A particle in a polyiamond of 21 triangles

▲A ▼B ▲C ▼D ▲E ▼F ▲G ·· ··
▼H ▲I ▼J ▲K ▼L ▲M ▼N ▲O ▼P
·· ▼Q ▲R ▼S ▲T ▼U ·· ·· ··

These equilateral triangles of side 1 are joined along their common edges. Bound the lowest eigenvalue λ₁ of the continuum −∇² with hard walls. Where is the particle?

Bounds are rounded outwards (lower ones down, upper ones up), and the tabulated levels μ are rounded down. Gaps come from the printed bounds.

The area is 21√3/4, so Faber–Krahn gives λ₁ ≥ 1.998. Along the three lattice directions, chord lengths ℓ are at most (5, 3, 3) in I, J, K, L and M; (4, 3, 3) in C, D and E; (3, 3, 3) in Q, R, S, T and U. Each chord costs at least π²/ℓ², |∇ψ|² is 2/3 of the three squared derivatives' sum, and no triangle, listed or not, has a smaller Σ1/ℓ² than the first, so λ₁ ≥ (2π²/3)(1/25 + 1/9 + 1/9) ≥ 1.725.

Crouzeix–Raviart functions are linear on each triangle and match only at edge midpoints. Their lowest level μ obeys μu = 16u − 4s, where s sums u over the other edges of an edge's two triangles. By Collatz–Wielandt, the largest s/u for any positive u on the 25 inner edges bounds μ from below:

edge | u | s | s/u ≤
AB | 14 | 13 + 33 = 46 | 3.286
AH | 13 | 14 + 30 = 44 | 3.385
BC | 33 | 14 + 39 + 60 = 113 | 3.425
CD | 39 | 33 + 60 + 41 = 134 | 3.436
CJ | 60 | 33 + 39 + 58 + 77 = 207 | 3.450
DE | 41 | 39 + 36 + 65 = 140 | 3.415
EF | 36 | 41 + 65 + 18 = 124 | 3.445
EL | 65 | 41 + 36 + 80 + 67 = 224 | 3.447
FG | 18 | 36 + 25 = 61 | 3.389
GN | 25 | 18 + 45 + 23 = 86 | 3.440
HI | 30 | 13 + 58 + 32 = 103 | 3.434
IJ | 58 | 60 + 30 + 32 + 77 = 199 | 3.432
IQ | 32 | 30 + 58 + 20 = 108 | 3.375
JK | 77 | 60 + 58 + 80 + 67 = 265 | 3.442
KL | 80 | 65 + 77 + 67 + 67 = 276 | 3.450
KS | 67 | 77 + 80 + 36 + 37 = 230 | 3.433
LM | 67 | 65 + 80 + 45 + 40 = 230 | 3.433
MN | 45 | 25 + 67 + 40 + 23 = 155 | 3.445
MU | 40 | 67 + 45 + 23 = 135 | 3.375
NO | 23 | 25 + 45 + 7 = 77 | 3.348
OP | 7 | 23 | 3.286
QR | 20 | 32 + 36 = 68 | 3.400
RS | 36 | 67 + 20 + 37 = 124 | 3.445
ST | 37 | 67 + 36 + 23 = 126 | 3.406
TU | 23 | 40 + 37 = 77 | 3.348

So μ ≥ 16 − 4×69/20 = 11/5, from CJ and KL. Liu's bound 1/λ₁ ≤ 1/μ + (0.1893h)² allows for what such functions miss on triangles of side h. With h = 1 it gives λ₁ ≥ 2.039. From above, take a continuous piecewise linear ψ with these values on the lattice with h = 1/2, where dots lie on the wall:

     ·   ·   ·   ·   ·   ·   ·
   ·   4   8  10  10   8   5   ·
 ·   4  10  15  17  16  11   5   ·   ·   ·
   ·   7  14  19  19  15   8   3   1   ·
     ·   8  14  16  14   9   ·   ·   ·
       ·   6   9   9   6   ·
         ·   ·   ·   ·   ·

With Σψ² = 3694 and Σψψ′ = 9476 over neighbouring pairs, λ₁ ≤ 32(11082 − 9476)/(11082 + 9476) ≤ 2.500. On finer meshes, the same two methods give:

h | edges | μ | lower | upper | gap/upper | time
1/2 | 113 | 2.350 | 2.301 | 2.491 | 7.6% | 10 ms
1/4 | 478 | 2.378 | 2.365 | 2.418 | 2.2% | 30 ms
1/8 | 1964 | 2.3866 | 2.383 | 2.398 | 0.63% | 70 ms
1/16 | 7960 | 2.389299 | 2.3885 | 2.3926 | 0.17% | 0.5 s (also bounding λ₂ to λ₅)

Given λ₂ ≥ 4.92 from the last mesh, Lehmann–Goerisch with 1437 quartic functions narrows this to 2.3904662 ≤ λ₁ ≤ 2.3904729.

From the largest down, the probabilities in the best trial state, and in brackets those of the Crouzeix–Raviart eigenvector at h = 1 (both uncertified), are K 17.4% (17.4%), L 15.0% (15.6%), J 14.0% (13.3%), S 7.6% (7.3%), E 7.4% (7.4%), C 6.9% (6.4%), M 6.8% (8.1%), I 5.6% (5.3%), D 3.3% (3.3%), T 2.1% (1.9%), U 2.1% (2.0%), N 2.0% (3.1%) and the other nine together 9.8% (8.9%).